Three lower bounds compared for a particle on the 3-sphere

(a) A particle on the unit 3-sphere has H = −∇² + V with V = cos θ + 2 cos²θ (ħ²/2m = 1), where θ is the angle from a pole. E₀ is its lowest energy. Bound E₀ by a solvable potential, by a factorization and by Temple's inequality.
(b) As in (a), with V = cos θ + 10 cos²θ.

Bounds are rounded outwards (lower ones down, upper ones up). Gaps, percentages and ratios of misses come from the rounded numbers as printed.

(a) The ground state has no node, so work among functions of θ alone. Here ∇²ψ = ψ″ + 2ψ′ cot θ, with weight sin²θ. With c = cos θ ∈ [−1, 1], V = 2c² + c.

Without V, level n is n(n + 2). Since
  V + 1/8 = 2c² + c + 1/8 = 2(c + 1/4)² ≥ 0
min–max gives E₀ ≥ −1/8.

For real W(θ), integrating ‖ψ′ + Wψ‖² by parts gives H = A†A + U, with A = d/dθ + W and U = V + div W − W², where div W = W′ + 2W cot θ. As A†A ≥ 0, E₀ ≥ inf U, and a number lies under U if the difference can be written with no negative term. With W = (bc + a) sin θ, U = b²c⁴ + 2abc³ + (a² − b² + 4b + 2)c² + (−2ab + 3a + 1)c − a² − b, and inf U is largest near a = −0.264 and b = −0.462. For W = (−7c/15 − 4/15) sin θ,
  div W = −28c²/15 − 4c/5 + 7/15 and W² = −49c⁴/225 − 56c³/225 + 11c²/75 + 56c/225 + 16/225
  U = 49c⁴/225 + 56c³/225 − c²/75 − 11c/225 + 89/225
  U − 193/500 = (49/225)(c² + 4c/7 − 1/5)² + (1/375)(c + 1/6)² + 13/16875 ≥ 0
so E₀ ≥ 193/500 = 0.386.

Let E₁ be the next level in this sector. Without V, level n is n(n + 2). Since
  V + 1/8 = 2c² + c + 1/8 = 2(c + 1/4)² ≥ 0
min–max gives E₁ ≥ 3 − 1/8 = 23/8. If E₁ ≥ ρ, then (H − E₀)(H − ρ) ≥ 0, so a state of mean energy η < ρ and variance σ² gives Temple's bounds η − σ²/(ρ − η) ≤ E₀ ≤ η.

For ψ = 1 − c/4 − c²/6, Hψ = −c⁴/3 − 2c³/3 + 5c²/12 + c/4 + 1/3. Averaging over the normalized measure, ⟨cⁿ⁺²⟩/⟨cⁿ⟩ = (n + 1)/(n + 4) and odd moments vanish, so ⟨c²⟩ = 1/4, ⟨c⁴⟩ = 1/8, ⟨c⁶⟩ = 5/64 and ⟨c⁸⟩ = 7/128. Then
  ‖ψ‖² = ⟨c⁴/36 + c³/12 − 13c²/48 − c/2 + 1⟩ = 1/288 − 13/192 + 1 = 539/576
  (ψ, Hψ) = ⟨c⁶/18 + 7c⁵/36 − 17c⁴/72 − 13c³/16 + 43c²/144 + c/6 + 1/3⟩ = 5/1152 − 17/576 + 43/576 + 1/3 = 49/128
  ‖Hψ‖² = ⟨c⁸/9 + 4c⁷/9 + c⁶/6 − 13c⁵/18 − 55c⁴/144 − 17c³/72 + 49c²/144 + c/6 + 1/9⟩ = 7/1152 + 5/384 − 55/1152 + 49/576 + 1/9 = 193/1152
so η = (49/128)/(539/576) = 9/22 and σ² = (193/1152)/(539/576) − (9/22)² = 277/23716. Thus E₀ ≥ 9/22 − (277/23716)/(23/8 − 9/22) = 8599/21266 > 0.4043.

So 0.4043 ≤ E₀ ≤ 0.4091, a gap of 0.90% of the zero-point energy (0.533). Numerically (uncertified) E₀ ≈ 0.40810. On the same scale the lower bounds −0.1250, 0.3860 and 0.4043 miss it by 100%, 4.1% and 0.71%, and the upper by 0.19%. Here Temple's inequality comes 0.0221/0.0038 ≈ 5.8 times closer than the factorization.

(b) With c = cos θ ∈ [−1, 1], V = 10c² + c.

Without V, level n is n(n + 2). Since
  V + 1/40 = 10c² + c + 1/40 = 10(c + 1/20)² ≥ 0
min–max gives E₀ ≥ −1/40.

With W = (bc + a) sin θ, U = b²c⁴ + 2abc³ + (a² − b² + 4b + 10)c² + (−2ab + 3a + 1)c − a² − b, and inf U is largest near a = −0.161 and b = −1.87. For W = (−11c/6 − 1/6) sin θ,
  div W = −22c²/3 − c/2 + 11/6 and W² = −121c⁴/36 − 11c³/18 + 10c²/3 + 11c/18 + 1/36
  U = 121c⁴/36 + 11c³/18 − 2c²/3 − c/9 + 65/36
  U − 7/4 = 121c⁴/36 + 11c³/18 − 2c²/3 − c/9 + 1/18 = (121/36)(c² + c/11 − 1/8)² + (7/48)(c − 5/42)² + 47/48384 ≥ 0
so E₀ ≥ 7/4 = 1.75.

Without V, level n is n(n + 2). Since
  V + 1/40 = 10c² + c + 1/40 = 10(c + 1/20)² ≥ 0
min–max gives E₁ ≥ 3 − 1/40 = 119/40 > 35/12.

For ψ = 1 − 2c²/3, (H − 2)ψ = −20c⁴/3 − 2c³/3 + 6c² + c − 2/3. Averaging over the normalized measure, ⟨cⁿ⁺²⟩/⟨cⁿ⟩ = (n + 1)/(n + 4) and odd moments vanish, so ⟨c²⟩ = 1/4, ⟨c⁴⟩ = 1/8, ⟨c⁶⟩ = 5/64 and ⟨c⁸⟩ = 7/128. Then
  ‖ψ‖² = ⟨4c⁴/9 − 4c²/3 + 1⟩ = 1/18 − 1/3 + 1 = 13/18
  (ψ, (H − 2)ψ) = ⟨40c⁶/9 + 4c⁵/9 − 32c⁴/3 − 4c³/3 + 58c²/9 + c − 2/3⟩ = 25/72 − 4/3 + 29/18 − 2/3 = −1/24
  ‖(H − 2)ψ‖² = ⟨400c⁸/9 + 80c⁷/9 − 716c⁶/9 − 64c⁵/3 + 392c⁴/9 + 116c³/9 − 7c² − 4c/3 + 4/9⟩ = 175/72 − 895/144 + 49/9 − 7/4 + 4/9 = 17/48
so η = 2 + (−1/24)/(13/18) = 101/52 and σ² = (17/48)/(13/18) − (3/52)² = 1317/2704. Thus E₀ ≥ 101/52 − (1317/2704)/(35/12 − 101/52) = 877/608 > 1.442.

So 1.750 ≤ E₀ ≤ 1.943, a gap of 10% of the zero-point energy (1.92). Numerically (uncertified) E₀ ≈ 1.8967. On the same scale the lower bounds −0.025, 1.750 and 1.442 miss it by 100%, 7.6% and 24%, and the upper by 2.4%. Here the factorization comes 0.4547/0.1467 ≈ 3.1 times closer than Temple's inequality.